Temple and Schur bounds for Fe₄ as a sulfide-bridged cubane

All 4 sites are Fe²⁺ (s = 2). H = Σ J Sᵢ·Sⱼ over 6 bonds (model values, cm⁻¹):
J = 200 on 1–4
J = 150 on 1–3, 2–4
J = 120 on 2–3
J = 100 on 3–4
J = 50 on 1–2
Bound E(S), the lowest energy of total spin S, and find the ground state's spin.

Bounds are rounded outwards (lower ones down, upper ones up), and the squared elements w and the terms of Schur's sum are rounded up. Errors and differences come from the printed numbers.

With S(…) summing spins, H is H₀ = 50 S₁·S₂ + 100 S₃·S₄ + 150 S(1,2)·S(3,4) plus V = 50 S₁·S₄ − 30 S₂·S₃. If S(1,2) and S(3,4) have spins a and b, H₀ has Kambe's levels ε = −50 a(a+1) − 25 b(b+1) + 75 S(S+1) − 900. Piece by piece,
  50 S₁·S₄ ≥ −50×2×(2 + 1) = −300
  −30 S₂·S₃ ≥ −30×2×2 = −120
So V ≥ −300 − 120 = −420.

By Weyl, a sector's nth level is at least its nth ε − 420; ρ is this bound for n = 2. Its first Kambe state has ⟨H⟩ = η ≥ E, where each bond of V adds J × projection factors × the dot product of the groups it joins. V's squared elements w to other states follow from 6j symbols, and only nonzero ones are listed. Temple gives E ≥ η − Σw/(ρ − η) if η < ρ. The Schur complement gives E ≥ L if L < ρ and Σ w/(ε − 420 − L) ≤ η − L.

S = 0, 5 multiplets: (a, b) = (4, 4) at ε = −2400, (3, 3) at −1800, (2, 2) at −1350, (1, 1) at −1050, …
  η = −2400 + 50×(1/2)×(1/2)×(−20) − 30×(1/2)×(1/2)×(−20) = −2500, and ρ = −2220.
  To (3, 3) at −1800: w = (50 − 30)²×9/7 < 514.3
  Temple: E ≥ −2500 − 514.3/280 ≥ −2501.837.
  Schur: L = −2501.825 works, as 514.3/281.825 ≤ 1.8249 ≤ 1.825.

S = 1, 12 multiplets: (a, b) = (4, 4) at ε = −2250, (4, 3) at −2050, (3, 4) at −1850, (3, 3) at −1650, …
  η = −2250 + 50×(1/2)×(1/2)×(−19) − 30×(1/2)×(1/2)×(−19) = −2345, and ρ = −2470.
  To (4, 3) at −2050: w = (50 + 30)²×5/16 = 2000
  To (3, 4) at −1850: w = (50 + 30)²×5/16 = 2000
  To (3, 3) at −1650: w = (50 − 30)²×135/112 < 482.2
  Temple fails, as η ≥ ρ.
  Schur: L = −2485.392 works, as 2000/15.392 + 2000/215.392 + 482.2/415.392 ≤ 129.9377 + 9.2854 + 1.1609 = 140.384 ≤ 140.392.

S = 2, 16 multiplets: (a, b) = (4, 4) at ε = −1950, (4, 3) at −1750, (4, 2) at −1600, (3, 4) at −1550, …
  η = −1950 + 50×(1/2)×(1/2)×(−17) − 30×(1/2)×(1/2)×(−17) = −2035, and ρ = −2170.
  To (4, 3) at −1750: w = (50 + 30)²×99/112 < 5657.2
  To (3, 4) at −1550: w = (50 + 30)²×99/112 < 5657.2
  To (3, 3) at −1350: w = (50 − 30)²×825/784 < 420.92
  Temple fails, as η ≥ ρ.
  Schur: L = −2208.121 works, as 5657.2/38.121 + 5657.2/238.121 + 420.92/438.121 ≤ 148.40115 + 23.75767 + 0.96074 = 173.11956 ≤ 173.121.

Diagonalization certifies −2500.80441 ≤ E(0) ≤ −2500.80440. Errors from that upper end, relative to η − E ≈ −2500 + 2500.8044 = 0.8044, with Schur and Ritz keeping the lowest Kambe states exactly:
  Weyl: ≥ −2820 (39681%)
  Temple: ≥ −2501.837 (128%)
  1 state: ≥ −2501.825 (127%), ≤ −2500 (100%)
  2 states: ≥ −2500.80540 (0.12%), ≤ −2500.8025 (0.24%)
  3 states: ≥ −2500.80442 (<0.01%), ≤ −2500.80440 (<0.01%)
Second-order perturbation theory, −2500 − 514.3/600 ≈ −2500.857, is too low by 6.5% of η − E.

For other spins Weyl gives E(3) ≥ −1920 from (4, 4), E(4) ≥ −1320 from (4, 4), E(5) ≥ −570 from (4, 4), and no less for the rest. So S = 0 is lowest, by between −2485.392 + 2500.8044 = 15.4124 and −2345 + 2500.80441 = 155.80441 cm⁻¹.